Bosons with density-assisted hopping on the two-leg ladder at filling 1

Each site of the infinite two-leg ladder holds any number of bosons, n = b†b. A site has 2 leg bonds and 1 rung bond.
H = −Σ_leg K_ij − ½ Σ_rung K_ij + Σ u_i, with K_ij = b_i†b_j + 0.2b_i†(n_i + n_j)b_j + h.c. and u = 2n(n − 1).
Bound e, the lowest energy per site at mean density ⟨n⟩ = 1.

Bounds and percentage ranges are rounded outwards (lower ends down, upper ends up). Gaps and other percentages come from the printed numbers.

Anderson's bound writes H as a sum of overlapping cluster Hamiltonians h, each at least its lowest level. A chemical potential handles the density: replacing u by v = u + n shifts e by 1. Each h conserves N = Σ n, so small N can be diagonalized (levels at or near the minimum are rounded down, to certified floors). For the tail of large N, h is bounded by a sum of one-site floors, since K_ij ≤ κ_i + κ_j with κ = 0.8n + 0.4n².
A leg bond has h = −K₁₂ + 0.4(v₁ + v₂). On |1, 1⟩, |2, 0⟩ (symmetrized) it is [0.8, −2.4; −2.4, 2.4]. For N = 0…4 the lowest levels are 0, −0.6, −0.9299, −0.857, −0.396. For whole n the floor is 0.4n² − 1.2n ≥ 0.7n − 2.2 on each end, so h ≥ 0.7N − 4.4, which is at least −0.9 from N = 5 on.
A rung bond has 1/2 times the h of a leg bond.
So e ≥ −1 − 0.9299 + 1/2 × (−0.465) ≥ −2.163.

For the star of bonds around a site, let h be 0.56u + 0.52n at the centre, plus the mean of 0.37u + 0.62n − K over its 2 leg neighbours, plus 0.07u + 0.21n − 0.25K for its rung neighbour. For N = 0…7 the lowest levels are 0, −0.35, −0.551, −0.644, −0.649, −0.568, −0.4, −0.145, and none is below 0.195 from there to N = 11. For whole n the floor is 0.62n² − 1.6n ≥ 0.3n − 1.32 on the centre, 0.17n² − 0.46n ≥ 0.3n − 0.84 on each of 2 tips and 0.04n² − 0.13n ≥ 0.3n − 1.15 on one tip, so h ≥ 0.3N − 4.15, which is at least −0.55 from N = 12 on. The stars add up to H with u replaced by u + 1.35n, so e ≥ −1.35 − 0.649 ≥ −1.999.

Trial states bound e from above. The best Gutzwiller product of one-site states that was found has probabilities P(0), P(1), … ≈ 0.265, 0.505, 0.197, 0.030, 0.003, <0.001, … with |⟨b⟩| = 0.96. From its unrounded amplitudes, on-site energy 1.2143 and hopping −3.0661 give e ≤ −1.851. Products of clusters of 2 sites, holding 1/2 of the leg bonds, give −1.863. Matrix-product states of bond dimension 2, 4, 8 and 12 give −1.883, −1.898, −1.901 and −1.901.

In the table, a cluster's bonds first have equal weights within a class, each with its share of its ends. Then each u, n and bond gets its own weight. The chemical potential is optimized for every entry. Sectors up to the listed N are certified one by one, on symmetric states, which hold the lowest level by Perron–Frobenius. A double star is a bond and every bond that touches it. 'With all neighbours' adds every adjacent site, and all bonds among them. An asterisk means that the tail's floor is reached, so a higher N could do better. Gaps from the reweighted bounds to −1.901 are relative to T = 3.00, the size of the hopping energy in the matrix-product state.
clusters | sites | N ≤ | states in the largest sector | e ≥ (equal) | e ≥ (reweighted) | gap | seconds
bonds | 2, 2 | 24 | 13 | −2.163 | −2.163 | 8.7% | 0.1
stars | 4 | 13 | 308 | −2.002 | −1.999 | 3.3% | 0.5
4-rings | 4 | 10 | 76 | −2.021 | −2.021 | 4.0% | 0.04
double stars | 6, 6 | 18 | 16852 | −1.966 | −1.956 | 1.8% | 6
two 4-rings on one bond | 6 | 15 | 3936 | −1.964 | −1.960* | 2.0% | 0.8
bonds with all neighbours | 6, 6 | 18 | 16852 | −1.964 | −1.956 | 1.8% | 7

Once averaged over the lattice's symmetries, a state has the same ⟨n⟩, ⟨u⟩ and ⟨K⟩ throughout each class, and reweighting exploits that. The optimum of the equally weighted bonds with all neighbours has these uncertified averages (leaving out a cluster whose bonds' best weights are nearly 0, where any missing share lies):
part | averages | its best share of the class's u or K
α: 2 sites of degree 3 | ⟨n⟩ = 1.00, ⟨u⟩ = 1.029 | 0.72
β: 2 sites of degree 1 | ⟨n⟩ = 1.00, ⟨u⟩ = 0.952 | 0.18
γ: 2 sites of degree 2 | ⟨n⟩ = 1.00, ⟨u⟩ = 0.984 | 0.09
1 leg bond α–α | ⟨K⟩ = 2.37 | 0.49
2 leg bonds α–β | ⟨K⟩ = 2.38 | 0.50
2 rung bonds α–γ | ⟨K⟩ = 2.31 | 0.99
1 leg bond γ–γ | ⟨K⟩ = 2.40 | 0.01
After reweighting, ⟨u⟩ = 1.031 on sites, ⟨K⟩ = 2.39 on leg bonds and ⟨K⟩ = 2.37 on rung bonds. Leaving the weights of n, of u or of the bonds unoptimized gives −1.959, −1.964 or −1.963. With all weights free, also making equivalent sites agree on every P(n) up to n = 4 adds nothing visible. Thus −1.956 ≤ e ≤ −1.901, and the Gutzwiller bound is too high by 1.6% to 3.5% of T.

With the hopping scaled by s, using reweighted two 4-rings on one bond:
s | e ≥ | Gutzwiller e ≤ | its largest |⟨b⟩|
1/4 | −0.128 | −0.008 | 0.43
1/2 | −0.582 | −0.444 | 0.87
3/4 | −1.236 | −1.109 | 0.94
5/4 | −2.720 | −2.634 | 0.98
As e is concave in s, the true hopping energy at s = 1 is at least (−2.72 + 1.901)/0.25 = −3.276 and at most (−1.901 + 1.236)/0.25 = −2.66.